Eight spin-polarized electrons on Haldane's sphere at 2l = 12 with V₁, V₃ and V₅ repulsion

N = 8 spin-polarized electrons share the 13 orbitals of one Landau level on a sphere, a finite shell with l = 6. That is the value 2l = (3/2) N of the conjugate Laughlin ν = 2/3 state. With n_m the number of pairs of angular momentum 2l − m (m odd), and Haldane's pseudopotentials V_m as coefficients,
H = n₁ + 0.5 n₃ + 0.25 n₅.
Bound the ground-state energy E.

Bounds are rounded outwards (lower ones down, upper ones up), and the certificate's constant down. Gaps come from the printed numbers.

The 6 numbers n_m ≥ 0 sum to 28. Spread evenly over the pair states they give 13.013, the mean energy of all 1,287 states. The occupations 1110000111110 of the L_z orbitals give E ≤ 11.994. An unrestricted determinant (80 ms) gives E ≤ 11.860. The best vector in 73 occupation states (10 ms) gives E ≤ 11.462. Gaps to the best upper bound are given as shares of the 1.551 gained below that mean.

Minimizing ⟨H⟩ over mean n_m, under conditions that every state obeys, bounds E from below. The rank-k density multipole has the square G_k = 8 + 2 Σ R_k(m) n_m ≥ 0, where the 6j symbol in R_k(m) = 13(−1)^m{6 6 12−m; 6 6 k} makes it a polynomial in x = (12 − m)(13 − m)/84 − 1: R₁ = x, R₂ = (84 x² + x − 28)/55. The five holes form h_m = n_m − (3/13) w_m ≥ 0 pairs in a channel of w_m states, so n₁ ≥ 69/13, n₃ ≥ 57/13, n₅ ≥ 45/13 and so on.
With G₁ alone, the minimum 9.800 has n₃ = 19.6 and n₇ = 8.4, where R₁ ≈ 0.071, −0.643 and G₁ = 0. Dually, with rounded multipliers, every V_m ≥ 0.4500 + 0.7000 R₁, and Σ R_k n_m ≥ −4, so E ≥ 28·0.4500 − 4·0.7000 ≥ 9.800.
With G₁ and G₂ alone, the minimum 10.588 has n₁ = 268/51, n₃ = 32/3 and n₇ = 616/51, where R₂ ≈ 0, −0.500, 0.110 and G₁ = G₂ = 0. Dually, again with rounded multipliers, every V_m ≥ 0.5209 + 0.8382 R₁ + 0.1618 R₂, so E ≥ 28·0.5209 − 4·1.0000 ≥ 10.585.
With G₁, …, G₄ alone, the minimum 10.596 has n₁ ≈ 5.22, n₃ = 10.75, n₇ = 407/34 and n₁₁ = 3/52, where R₄ ≈ −0.485, 0.353, −0.443, 0.762 and G₁ = G₂ = G₄ = 0.
With G₁, …, G₈ alone, the minimum 11.044 has n₁ ≈ 6.20, n₃ ≈ 6.78, n₅ ≈ 5.84, n₇ ≈ 8.39 and n₉ ≈ 0.803, where R₇ ≈ −0.085, −0.389, 0.342, −0.377, 0.409 and G₁ = G₂ = G₄ = G₇ = 0.
Each row gives the bound, and the multipole that its minimum violates most, both from unrounded n_m.
conditions | E ≥ | gap | worst multipole | time
G_k, k ≤ 1 | 9.800 | 107% | G₇ = −14 | <1 ms
G_k, k ≤ 2 | 10.588 | 56% | G₇ = −10 | <1 ms
G_k, k ≤ 3 | 10.588 | 56% | G₇ = −10 | <1 ms
G_k, k ≤ 4 | 10.596 | 56% | G₇ = −10 | <1 ms
G_k, k ≤ 5 | 10.596 | 56% | G₇ = −10 | <1 ms
G_k, k ≤ 6 | 10.596 | 56% | G₇ = −10 | <1 ms
G_k, k ≤ 8 | 11.044 | 27% | G₁₀ = −0.67 | <1 ms
G_k, k ≤ 10 | 11.059 | 26% | all ≥ 0 | <1 ms
all G_k, holes | 11.191 | 17% | all ≥ 0 | 2 ms

A rounded certificate for the full linear program subtracts
0.408 G₁ + 0.067 G₂ + 0.041 G₇ + 0.045 h₉ + 0.159 h₁₁
from H, leaving the constant −3.94524 and pair energies ≥ 0.54027. So E ≥ 28·0.54027 − 3.94524 ≥ 11.182. The best trial state's excess of 0.280 over that sits, by unrounded values, in G₇ (32%), h₁₁ (25%), G₂ (21%) and h₉ (19%), with the other 3% in smaller terms. The unrounded certificate, which isn't printed, proves the stronger 11.191.

For cubic O, O†O + OO† has no three-body part, so it constrains the n_m too. Its positivity for O = a†a†a† (T1: 13 blocks up to 2×2, 20 ms) gives 11.228 (gap 15%). Adding O = a†a†a (T2: 17 blocks up to 6×6, 50 ms) gives 11.367 (gap 6.1%). In all, 11.367 ≤ E ≤ 11.462, with the lower bound from the run with T2, whose own certificate isn't printed.

The mean n_m at each optimum, and the structure factor from all the unrounded n_m (uncertified):
m | x | spread evenly | linear program | + T1, T2 | best trial
1 | 0.57 | 8.26 | 5.41 | 5.71 | 5.31
3 | 0.07 | 6.82 | 8.93 | 8.52 | 9.55
5 | −0.33 | 5.38 | 5.26 | 5.59 | 5.51
7 | −0.64 | 3.95 | 6.09 | 5.07 | 3.72
9 | −0.86 | 2.51 | 1.62 | 2.42 | 2.77
11 | −0.98 | 1.08 | 0.69 | 0.69 | 1.14
G_k/8 for k = 1, …, 12, linear program: 0, 0, 0.92, 0.65, 0.93, 0.62, 0, 0.40, 0.53, 0.16, 0.25, 0.54.
+ T1, T2: 0.00, 0.11, 0.81, 0.68, 0.86, 0.49, 0.24, 0.34, 0.41, 0.31, 0.26, 0.48.
Best trial: 0.00, 0.11, 0.57, 1.05, 0.86, 0.42, 0.27, 0.21, 0.29, 0.42, 0.41, 0.38.

With the same H and other fluxes:
2l | E ≥ | E ≤
10 | 13.909 | 14.010
11 | 12.587 | 12.642
12 | 11.367 | 11.462
13 | 10.328 | 10.485
The cusp E(11) + E(13) − 2E(12) lies between −0.009 and 0.393, which leaves its sign open.